The order of the levels of the Cornell potential for bottomonium

In the continuum in three dimensions, H = −0.2∇² + V(r), in GeV and GeV⁻¹, for two quarks of mass 5, with V(r) = −0.4/r + 0.15r. A level's label starts with its number of radial nodes plus one. In what order do the lowest levels come, and how short a proof does each step have?

Bounds are rounded outwards (lower ones down, upper ones up), and each staircase's heights away from the curve that it bounds, sometimes with an extra margin. Gaps between levels come from the printed numbers.

At a fixed energy ε, w = √r times the radial function obeys w″ = Qw in the variable ln r, with Q = (ℓ + ½)² + 5r²(V − ε). By Sturm's theorem its zeros count the sector's levels below ε, and raising Q can only remove zeros. So a staircase above Q can prove that one level is below ε, and a staircase below Q that the next is above. The table lists consecutive levels from a validated integration, with the running number of states, not counting spin. It then gives the uncertified kinetic energy, the gap to the next level, between the middles of their intervals and relative to the lower one's kinetic energy, a separating ε, and the fewest steps found for the two staircases, with at most 60 each and round radii.

level | E between | states | ⟨T⟩ | gap | ε | steps
1s | −0.0143 and −0.0142 | 1 | 0.342 | 106% | 0.24 | 5 + 3
1p | 0.3488 and 0.3489 | 4 | 0.269 | 34% | 0.38 | 17 + 15
2s | 0.4391 and 0.4392 | 5 | 0.319 | 35% | 0.52 | 14 + 8
1d | 0.5521 and 0.5522 | 10 | 0.289 | 33% | 0.6 | 10 + 14
2p | 0.6475 and 0.6476 | 13 | 0.328 | 20% | 0.69 | 21 + 10
1f | 0.7135 and 0.7136 | 20 | 0.321 | 4.6% | – | none found
3s | 0.7283 and 0.7284 | 21 | 0.371 | 20% | 0.77 | 36 + 17
2d | 0.8043 and 0.8044 | 26 | 0.355 | 14% | 0.83 | 28 + 9
1g | 0.8542 and 0.8543 | 35 | 0.355 | – | – | –

Two of these pairs of staircases are written out below. On a step of height ±k², let a be k times its length in ln r. Then y = w′/w becomes k(y + k tanh a)/(k + y tanh a) for +k², and k(y − k tan a)/(k + y tan a) for −k². A finite first step starts w at y = k, and the last step adds a zero if it's entered with y < −k. A wall is an infinitely high step, which starts w at zero or ends the count. Each row gives the radius where a step ends, its height (proved in interval arithmetic), a, the new y and the zeros so far. The proof itself uses unrounded a and y.

For 2s < 0.52, Q = 0.25 − 2r − 2.6r² + 0.75r³, and a staircase above Q must give at least two zeros:
r | height | a | y | zeros
0.13 | 0.26 | – | 0.5099 | 0
0.25 | −0.05 | 0.1462 | 0.3571 | 0
0.39 | −0.4 | 0.2812 | 0.1499 | 0
0.51 | −0.88 | 0.2517 | −0.08769 | 0
0.67 | −1.34 | 0.3159 | −0.4778 | 0
0.87 | −2.03 | 0.3722 | −1.190 | 0
1.75 | −2.96 | 1.202 | 7.135 | 1
2.15 | −7.19 | 0.5520 | 2.078 | 1
3.1 | −8.59 | 1.073 | −1.437 | 1
3.6 | −5.65 | 0.3554 | −2.990 | 1
4.1 | 0.04 | 0.02601 | −4.882 | 1
4.8 | 13.7 | 0.5834 | −9.561 | 1
6.3 | 72 | 2.307 | 11.87 | 2
∞ | wall | – | – | 2

For 1d > 0.52, Q = 6.25 − 2r − 2.6r² + 0.75r³, and a staircase below Q must give no zeros:
r | height | a | y | zeros
1.05 | 2.15 | – | 1.466 | 0
1.4 | 0.41 | 0.1842 | 1.117 | 0
1.7 | −0.98 | 0.1922 | 0.7579 | 0
2.05 | −2.32 | 0.2852 | 0.2718 | 0
3.5 | −3.36 | 0.9805 | −2.018 | 0
4.1 | −0.45 | 0.1061 | −3.074 | 0
4.9 | 6.03 | 0.4377 | −4.259 | 0
∞ | 22.26 | – | k ≈ 4.718 | 0

For 1d < 0.6, Q = 6.25 − 2r − 3r² + 0.75r³, and a staircase above Q must give at least one zero:
r | height | a | y | zeros
1.05 | 6.26 | – | 2.502 | 0
1.45 | 1.72 | 0.4233 | 1.717 | 0
1.8 | −0.67 | 0.1770 | 1.142 | 0
2.15 | −2.69 | 0.2914 | 0.5378 | 0
2.5 | −4.46 | 0.3185 | −0.1463 | 0
3.4 | −5.75 | 0.7373 | −2.460 | 0
3.9 | −2.69 | 0.2250 | −4.319 | 0
4.6 | 6.58 | 0.4235 | −10.08 | 0
6.2 | 57.28 | 2.259 | 8.826 | 1
∞ | wall | – | – | 1

For 2p > 0.6, Q = 2.25 − 2r − 3r² + 0.75r³, and a staircase below Q must give at most one zero:
r | height | a | y | zeros
0.4 | 1 | – | 1.000 | 0
0.6 | 0.1 | 0.1282 | 0.7414 | 0
0.76 | −0.7 | 0.1978 | 0.4872 | 0
0.91 | −1.5 | 0.2206 | 0.1951 | 0
1.1 | −2.6 | 0.3058 | −0.3023 | 0
1.3 | −3.8 | 0.3256 | −1.014 | 0
1.5 | −5 | 0.3200 | −2.065 | 0
1.8 | −6.7 | 0.4719 | −5.711 | 0
3.7 | −10.6 | 2.346 | −0.8556 | 1
4.1 | −8.3 | 0.2957 | −1.906 | 1
4.5 | −4.7 | 0.2018 | −2.865 | 1
5 | 0.8 | 0.09424 | −3.978 | 1
5.7 | 10.9 | 0.4326 | −5.171 | 1
∞ | 32.2 | – | k ≈ 5.675 | 1